Rydberg blockade on a ring of 23, at detuning Δ = 3

23 atoms are numbered around a ring, and first and second neighbours are blockaded. No such pair may be doubly excited. In units of half the Rabi frequency, H = −Σ σˣᵢ − Δk on the allowed configurations, where k counts excited atoms and Δ = 3. Bound the lowest energy E₀.

Bounds, including those on Hψ/ψ, ⟨k⟩ and the cliques' levels, are rounded outwards (lower ones down, upper ones up) unless marked ≈. Widths come from the printed bounds.

Keeping the blockade only inside the cliques {1,2,23}, {3,4,5}, {6,7,8}, {9,10,11}, {12,13}, {14,15,16}, {17,18,19}, {20,21,22} enlarges the space, which can only lower the energy. Each clique is then a superatom whose drive grows as √size, with lowest level −(3 + √(9 + 4×3))/2 > −3.792 and −(3 + √(9 + 4×2))/2 > −3.562, so E₀ ≥ −7×3.792 − 3.562 = −30.106.

Off-diagonal elements are ≤ 0, so E₀ ≥ min Hψ/ψ for any ψ > 0 (Barta). The N(k) configurations with k excitations leave at most F(k) atoms free to be excited. Take ψ = 1.17ᵏ. Then Hψ/ψ (last column) is lowest for an excited set that leaves the most free:
k | N | such a set | its free atoms | F | −k/1.17 − 3k − 1.17F ≥
0 | 1 | {} | {1…23} | 23 | −26.91
1 | 23 | {1} | {4…21} | 18 | −24.92
2 | 207 | {1,4} | {7…21} | 15 | −25.26
3 | 920 | {1,4,7} | {10…21} | 12 | −25.61
4 | 2093 | {1,4,7,10} | {13…21} | 9 | −25.95
5 | 2277 | {1,4,7,10,13} | {16…21} | 6 | −26.3
6 | 966 | {1,4,7,10,13,16} | {19,20,21} | 3 | −26.64
7 | 92 | {1,4,7,10,13,16,19} | {} | 0 | −26.99
So this ψ gives E₀ ≥ −26.99. From above, ψ = 2ᵏ weights the rows by N×4ᵏ, mostly k = 4 (6.4%), k = 5 (27.8%), k = 6 (47.1%) and k = 7 (18.0%). The unrounded weights give ⟨k⟩ ≥ 5.751, so E₀ ≤ −(3 + 2/2)⟨k⟩ ≤ −23.00.

Now let ψ be any function of k. Barta gives E₀ ≥ −26.54 if every ratio r(k) = ψ(k+1)/ψ(k) has F(k)r(k) ≤ 26.54 − 3k − k/r(k−1). Rounding each down:
  r(0) = 26.54/23 → 1.1539
  r(1) = (26.54 − 3 − 1/1.1539)/18 → 1.2596
  r(2) = (26.54 − 6 − 2/1.2596)/15 → 1.2634
  r(3) = (26.54 − 9 − 3/1.2634)/12 → 1.2637
  r(4) = (26.54 − 12 − 4/1.2637)/9 → 1.2638
  r(5) = (26.54 − 15 − 5/1.2638)/6 → 1.2639
  r(6) = (26.54 − 18 − 6/1.2639)/3 → 1.2642
and finally 26.54 − 21 − 7/1.2642 ≈ 0.0029 ≥ 0. This is a tridiagonal eigenproblem with squared off-diagonals (k+1)F(k) = 23, 36, 45, 48, 45, 36, 21. Rayleigh's upper bound replaces F(k) by its mean (k+1)N(k+1)/N(k), giving 23, 2²×207/23 ≈ 36.0, 3²×920/207 ≈ 40.0, 4²×2093/920 ≈ 36.4, 5²×2277/2093 ≈ 27.2, 6²×966/2277 ≈ 15.3, 7²×92/966 ≈ 4.67.

Barta's and Rayleigh's bounds, each optimized separately, with parameters counted after symmetry and widths relative to the 3.2818 that driving provably gains below −21:
  ψ(k), from the two tridiagonal eigenvalues (7 parameters): [−26.5391, −23.2291], 101%
  × a factor per free atom (8 parameters, 0.1 s): [−25.0937, −23.9664], 34%
  × pair factors at distance 2 in the blockade graph (9 parameters): [−24.8031, −24.0395], 23%
  eigenvector (all 6579 configurations): [−24.2819, −24.2818]

With 9 parameters, the ψ found by minimizing ⟨H⟩ has min Hψ/ψ ≈ −29.47, while Barta's best ψ has ⟨H⟩ ≈ −23.88.

Elsewhere ψ(k) gives [−4.70, −4.61] at Δ = −4, [−12.14, −10.74] at Δ = 0, [−21.01, −17.96] at Δ = 2 and [−141.05, −140.23] at Δ = 20. For large Δ the ends approach −7Δ − 21/Δ and −7Δ − 4.67/Δ.